Ground-state bootstrap of two planar rotors with chiral coupling

The angles φⱼ have period 2π, and nⱼ = −i ∂/∂φⱼ has no cut-off. H = n₁² + n₂² + V, with
  V = −6 cos 2φ₁ + 0.5 sin(φ₁ − φ₂) − 6 cos 2φ₂.
Bound the ground energy E₀ on both sides.

Bounds are rounded outwards (lower ones down, upper ones up). Gaps and growth factors come from the printed numbers.

The ground state is invariant under (φ₁, φ₂) → (−φ₁, −φ₂ + π), (φ₁, φ₂) → (φ₁ + π, φ₂ + π) and (φ₁, φ₂) → (φ₂, φ₁ + π). For an angle θ, write i[H, θ] = 2κm with [θ, m] = i, and V′ = i[m, V]. The stationarity of m sin tθ is the recursion 2κt⟨m cos tθ m⟩ = ⟨V′ sin tθ⟩ − ½κt³⟨cos tθ⟩. For instance, at t = 1:
  θ = 2φ₁: κ = 4, m = 0.5n₁, V′ = 6 sin 2φ₁ + 0.25 cos(φ₁ − φ₂)
    ⟨m cos θ m⟩ = (24 − 16⟨cos 2φ₁⟩ + ⟨sin(φ₁ + φ₂)⟩ − 24⟨cos 4φ₁⟩ + ⟨sin(3φ₁ − φ₂)⟩)/64
  θ = φ₁ − φ₂: κ = 2, m = 0.5n₁ − 0.5n₂, V′ = 6 sin 2φ₁ + 0.5 cos(φ₁ − φ₂) − 6 sin 2φ₂
    ⟨m cos θ m⟩ = (24⟨cos(φ₁ + φ₂)⟩ − 4⟨cos(φ₁ − φ₂)⟩ − 12⟨cos(3φ₁ − φ₂)⟩ + ⟨sin(2φ₁ − 2φ₂)⟩ − 12⟨cos(φ₁ − 3φ₂)⟩)/16

For a real periodic F, H is the local energy ε = (H exp F)/exp F plus a positive form in the operators ∂ⱼ − ∂ⱼF. Take
  F = 0.7 cos 2φ₁ − 0.1 sin(φ₁ − φ₂) + 0.7 cos 2φ₂
  ∂₁F = −1.4 sin 2φ₁ − 0.1 cos(φ₁ − φ₂)
  ∂₂F = 0.1 cos(φ₁ − φ₂) − 1.4 sin 2φ₂
  ε = −1.97 − 3.2 cos 2φ₁ + 0.3 sin(φ₁ − φ₂) − 3.2 cos 2φ₂ + 0.98 cos 4φ₁ − 0.14 sin(3φ₁ − φ₂) − 0.01 cos(2φ₁ − 2φ₂) − 0.14 sin(φ₁ − 3φ₂) + 0.98 cos 4φ₂
A sum of squares proves ε ≥ −6.64, so E₀ ≥ −6.64. With more harmonics,
  F = 0.94 cos 2φ₁ − 0.09 sin(φ₁ − φ₂) + 0.95 cos 2φ₂ − 0.05 cos 4φ₁ + 0.01 sin(φ₁ − 3φ₂) − 0.05 cos 4φ₂
  ε = −3.6208 − 1.864 cos 2φ₁ + 0.0078 sin(φ₁ + φ₂) + 0.263 sin(φ₁ − φ₂) − 1.8164 cos 2φ₂ + 0.9672 cos 4φ₁ + 0.018 sin(3φ₁ + φ₂) − 0.1692 sin(3φ₁ − φ₂) − 0.0081 cos(2φ₁ − 2φ₂) + 0.0008 sin(φ₁ + 3φ₂) − 0.071 sin(φ₁ − 3φ₂) + 1.005 cos 4φ₂ − 0.376 cos 6φ₁ + 0.018 sin(5φ₁ − φ₂) − 0.002 sin(3φ₁ + 3φ₂) + 0.0188 sin(3φ₁ − 3φ₂) + 0.0036 cos(2φ₁ − 4φ₂) + 0.075 sin(φ₁ − 5φ₂) − 0.38 cos 6φ₂ + 0.02 cos 8φ₁ − 0.002 sin(5φ₁ − 3φ₂) − 0.0005 cos(2φ₁ − 6φ₂) − 0.006 sin(φ₁ − 7φ₂) + 0.02 cos 8φ₂
Now ε ≥ −6.06, so E₀ ≥ −6.06.

At level L, an operator O combines products of up to L of V's exponentials, and of up to L − 1 with one nⱼ. Every state has ⟨O†O⟩ ≥ 0, and the ground state is stationary and has ⟨O†[H, O]⟩ ≥ 0 too. The least and greatest ⟨H⟩ that they allow bound E₀, by exactly checked semidefinite duals. The gap is from the lower bound to the best trial energy, relative to the energy gained from V, −E₀ ≈ 5.68.

L | operators | lower, from ⟨O†O⟩ alone | lower | upper | gap | seconds
1 | 9 | −6.51 | −6.29 | none | 0.11 | 0.1
2 | 35 | −5.771 | −5.6894 | −4.21 | 0.0016 | 0.3
3 | 85 | −5.700 | −5.680326 | −5.36 | 3.0×10⁻⁶ | 2

Trial states give E₀ ≤ −5.668 (a product state) and E₀ ≤ −5.680309 (all |nⱼ| ≤ 15). With constraints left out at level 2:

restriction | lower | distance from the best trial energy grows by
no exponential multiplies an nⱼ | −5.86 | ×20
⟨O†[H, O]⟩ ≥ 0 only at level 1, stationarity kept | −5.769 | ×9.8
no product of two exponentials | −5.81 | ×14
no new operator uses 2φ₁ or 2φ₂ | −6.11 | ×47
no new operator uses φ₁ − φ₂ | −5.707 | ×2.9

The constraints bound other means too. The last two columns are uncertified.

mean of | certified at level 2, with ⟨H⟩ ≤ the trial energy | an optimum of ⟨O†O⟩ ≥ 0 at level 1 | product state
sin(φ₁ − φ₂) | [−0.070, −0.023] | −0.052 | 0 within 10⁻⁴
cos 2φ₁ | [0.693, 0.712] | 0.71 | 0.70
n₁² | [1.33, 1.44] | 1.05 | 1.35
n₁n₂ | [−0.016, 0.013] | −0.0021 | 0 within 10⁻⁴

Second-order perturbation theory gives −9.06, which is provably too low. The harmonic approximation min V + ½Σω, with min V ≈ −12.010 and ω ≈ 6.93, 6.93, gives −5.08, which is provably too high.